Energy bounds for the spin-1 Heisenberg chain with Fibonacci bonds

An infinite chain has spins Sₙ of length 1 (ħ = 1). A bond of type A adds Sₙ·Sₙ₊₁ to H, and one of type B adds 0.75 Sₙ·Sₙ₊₁. The letters are those of the infinite word that A → AB, B → A generates. Bound the ground-state energy per site, e.

Bounds are rounded outwards (lower ones down, upper ones up). Gaps come from the printed bounds.

The word begins ABAABABAABAABABAABABAABA. The letter counts transform by [[1, 1], [1, 0]], with leading eigenvalue (1 + √5)/2, so A and B have frequencies (−1 + √5)/2 and (3 − √5)/2. Counting longer words in the substituted ones gives theirs likewise. Share each term equally among the windows of three spins that hold it. H is the sum of the windows' operators, so e is at least the mean of their lowest levels.

bonds | frequency | operator | lowest level
AA | −2 + √5 | 0.5 S₁·S₂ + 0.5 S₂·S₃ | −1.5
AB | (3 − √5)/2 | 0.5 S₁·S₂ + 0.375 S₂·S₃ | −1.320011
BA | (3 − √5)/2 | 0.375 S₁·S₂ + 0.5 S₂·S₃ | −1.320011

So e ≥ −1.3626.

On five spins equal shares give −1.3239. Shares may depend on the word, if they still add up along the chain. These optimized and rounded ones do better:

bonds | frequency | operator | lowest level
AABA | −2 + √5 | 0.25 S₁·S₂ + 0.4 S₂·S₃ + 0.25 S₃·S₄ + 0.15 S₄·S₅ | −1.5144
ABAA | −2 + √5 | 0.15 S₁·S₂ + 0.3 S₂·S₃ + 0.4 S₃·S₄ + 0.25 S₄·S₅ | −1.5832
ABAB | (7 − 3√5)/2 | 0.15 S₁·S₂ + 0.25 S₂·S₃ + 0.35 S₃·S₄ + 0.15 S₄·S₅ | −1.2983
BAAB | −2 + √5 | 0.1 S₁·S₂ + 0.2 S₂·S₃ + 0.2 S₃·S₄ + 0.1 S₄·S₅ | −0.8619
BABA | (7 − 3√5)/2 | 0.15 S₁·S₂ + 0.35 S₂·S₃ + 0.2 S₃·S₄ + 0.15 S₄·S₅ | −1.2346

So e ≥ −1.3043.

From above, cut the chain into blocks in symmetrized ground states, so that cut bonds average to zero. For example, open blocks have ground energies −2.000 for A, −1.500 for B, −4.213 for AAB, −4.382 for ABA and −3.792 for BAB. Optimized cuts give e ≤ −0.909 for blocks of up to 2 spins, −1.059 for 4, −1.122 for 6, −1.175 for 8 and −1.182 for 10. With up to six, the main blocks are AABAA (21% of the spins), ABAAB (21%) and AABA (17%). After 15 substitutions A and B become blocks of 1597 and 987 spins that tile the chain with the frequencies of A and B. On them, matrix-product states of bond dimension 16 have energies of at most −2029.05 and −1253.31, so the mean energy over the mean length gives e ≤ −1.270.

In the optimized lower bounds below, each window may pass to the next any operator on their common spins, which can beat the shares printed above. A gap is the distance to −1.270, as a fraction of |e| ≈ 1.270.

spins | words | equal shares | gap | optimized | gap | time
3 | 3 | −1.3626 | 7.3% | −1.3626 | 7.3% | 0.1 s
4 | 4 | −1.406 | 11% | −1.359 | 7.0% | 0.2 s
5 | 5 | −1.3239 | 4.2% | −1.304 | 2.7% | 0.7 s
6 | 6 | −1.339 | 5.4% | −1.301 | 2.4% | 3 s

Hence −1.301 ≤ e ≤ −1.270. The lower bound comes from the optimized windows of six spins in this table, by a separate certificate that is not printed.